An organic radical with 21 nuclei, in a field

An electron spin 1/2 has H = 40 Sᶻ + Σ A S·I (model values, MHz) with 6 × ¹⁹F (I = 1/2, A = 12), 2 × ¹H (I = 1/2, A = 10), 6 × ¹H (I = 1/2, A = 8), 4 × ¹³C (I = 1/2, A = 4) and 3 × ¹H (I = 1/2, A = −6). Bound the lowest energy E at M = Sᶻ + Σ Iᶻ = −7, 0 and 3.

Bounds are rounded outwards (lower ones down, upper ones up), and the pieces' minima and the coefficients in Hψ/ψ are rounded down. Gains and percentages come from the printed bounds.

A star of bonds has no sign problem, so by Perron–Frobenius each group's total spin K is maximal in the lowest state, K = (3, 1, 3, 2, 3/2). Give each a piece A S·K + βSᶻ − μm, with m = Sᶻ + Kᶻ. These sum to H − μM if Σβ = 40 + 4μ, and then E ≥ μM + the sum of their minima. Their lower Breit–Rabi levels are −A/4 − μm − ½√(A²(K+½)² + 2Aβm + β²), or AK/2 ± β/2 − μm in the stretched states m = ±(K+½). With μ = 0, β = (12, 15, 8, 5, 0) gives E ≥ −28.633 − 14.748 − 19.089 − 7.801 − 4.500 = −74.771 at every M.

Barta's bound is E ≥ min Hψ/ψ for any ψ > 0, with the off-diagonal elements made negative. View a group as 2K qubits with n up, and take ψ = Π zⁿ. To the diagonal energy, flip-flops add −Σ|A|z(2K − n)/2 with the electron up, and −Σ|A|n/(2z) with it down.

M = −7. The basis state Sᶻ = 1/2, Kᶻ = (−3, −1, −3, −2, 3/2) gives E ≤ (40 − 12×3 − 10×1 − 8×3 − 4×2 − 6×3/2)/2 = −23.5. With μ = −2.5 the minima are:
  A = 12, β = 15, at m = −3/2: −3 − 3.75 − ½√(42² − 540 + 15²) ≥ −25.783
  A = 10, β = 3, at m = −1/2: −2.5 − 1.25 − ½√(15² − 30 + 3²) ≥ −10.892
  A = 8, β = 14, at m = −5/2: −2 − 6.25 − ½√(28² − 560 + 14²) ≥ −18.497
  A = 4, β = 5, at m = −3/2: −1 − 3.75 − ½√(10² − 60 + 5²) ≥ −8.782
  A = −6, β = −7, at m = −1: 1.5 − 2.5 − ½√(12² − 84 + 7²) ≥ −6.221
So E ≥ −25.783 − 10.892 − 18.497 − 8.782 − 6.221 + 17.5 = −52.675. With z = (0.53, 0.41, 0.3, 0.13, 1), Hψ/ψ is at least:
  electron up, Σn = 3: −54.92 + 9.18n₁ + 7.05n₂ + 5.2n₃ + 2.26n₄, least at (0, 0, 0, 0, 3): −54.92
  electron down, Σn = 4: 14.5 − 17.321n₁ − 17.196n₂ − 17.334n₃ − 17.385n₄, least at (0, 0, 0, 4, 0): −55.04
So E ≥ −55.04 by Barta. Diagonalizing 98 states certifies [−38.8336, −38.8335], with ⟨Kᶻ⟩ ≈ (−1.49, −0.58, −2.03, −1.78, −1.13).

M = 0. The basis state Sᶻ = −1/2, Kᶻ = (3, 1, 0, −2, −3/2) gives E ≤ −(40 + 12×3 + 10×1 − 4×2 + 6×3/2)/2 = −43.5. With μ = −1.6 the minima are:
  A = 12, β = 12.6, at m = 3/2: −3 + 2.4 − ½√(42² + 453.6 + 12.6²) ≥ −24.974
  A = 10, β = 5, at m = −1/2: −2.5 − 0.8 − ½√(15² − 50 + 5²) ≥ −10.372
  A = 8, β = 13, at m = 1/2: −2 + 0.8 − ½√(28² + 104 + 13²) ≥ −17.456
  A = 4, β = 8, at m = −1/2: −1 − 0.8 − ½√(10² − 32 + 8²) ≥ −7.545
  A = −6, β = −5, at m = −1: 1.5 − 1.6 − ½√(12² − 60 + 5²) ≥ −5.321
So E ≥ −24.974 − 10.372 − 17.456 − 7.545 − 5.321 = −65.668. With z = (1.4, 1.4, 1.4, 1, 1), Hψ/ψ is at least:
  electron up, Σn = 10: −129.5 + 14.4n₁ + 12n₂ + 9.6n₃ + 4n₄, least at (0, 0, 3, 4, 3): −84.7
  electron down, Σn = 11: 14.5 − 10.286n₁ − 8.572n₂ − 6.858n₃ − 4n₄, least at (6, 2, 3, 0, 0): −84.934
So E ≥ −84.934 by Barta. Diagonalizing 644 states certifies [−55.7306, −55.7305], with ⟨Kᶻ⟩ ≈ (1.33, 0.37, 0.75, −0.85, −1.28).

M = 3. The basis state Sᶻ = −1/2, Kᶻ = (3, 1, 3, −2, −3/2) gives E ≤ −(40 + 12×3 + 10×1 + 8×3 − 4×2 + 6×3/2)/2 = −55.5. With μ = −1.4 the minima are:
  A = 12, β = 11.5, at m = 3/2: −3 + 2.1 − ½√(42² + 414 + 11.5²) ≥ −24.933
  A = 10, β = 6, at m = 1/2: −2.5 + 0.7 − ½√(15² + 60 + 6²) ≥ −10.759
  A = 8, β = 11.6, at m = 1/2: −2 + 0.7 − ½√(28² + 92.8 + 11.6²) ≥ −17.201
  A = 4, β = 9.6, at m = −1/2: −1 − 0.7 − ½√(10² − 38.4 + 9.6²) ≥ −7.900
  A = −6, β = −4.3, at m = −1: 1.5 − 1.4 − ½√(12² − 51.6 + 4.3²) ≥ −5.166
So E ≥ −24.933 − 10.759 − 17.201 − 7.900 − 5.166 − 4.2 = −70.159. With z = (1.9, 2.5, 3.4, 1, 1), Hψ/ψ is at least:
  electron up, Σn = 13: −206.5 + 17.4n₁ + 17.5n₂ + 17.6n₃ + 4n₄, least at (6, 0, 0, 4, 3): −86.1
  electron down, Σn = 14: 14.5 − 9.158n₁ − 7n₂ − 5.177n₃ − 4n₄, least at (6, 2, 6, 0, 0): −85.51
So E ≥ −86.1 by Barta. Diagonalizing 469 states certifies [−60.923, −60.922], with ⟨Kᶻ⟩ ≈ (2.21, 0.70, 1.92, −0.07, −1.37).

Each bound's distance from the upper end of E's enclosure, relative to that end's gain below the basis state. The last two bounds optimize a log ψ that is quadratic in the n's:
M | gain | pieces | Barta | quadratic, lower | quadratic, upper
−7 | 15.3335 | 90% | 106% | −39.39 (3.6%) | −38.8316 (0.012%)
0 | 12.2305 | 81% | 239% | −56.34 (5.0%) | −55.7243 (0.051%)
3 | 5.422 | 170% | 464% | −62.20 (24%) | −60.898 (0.44%)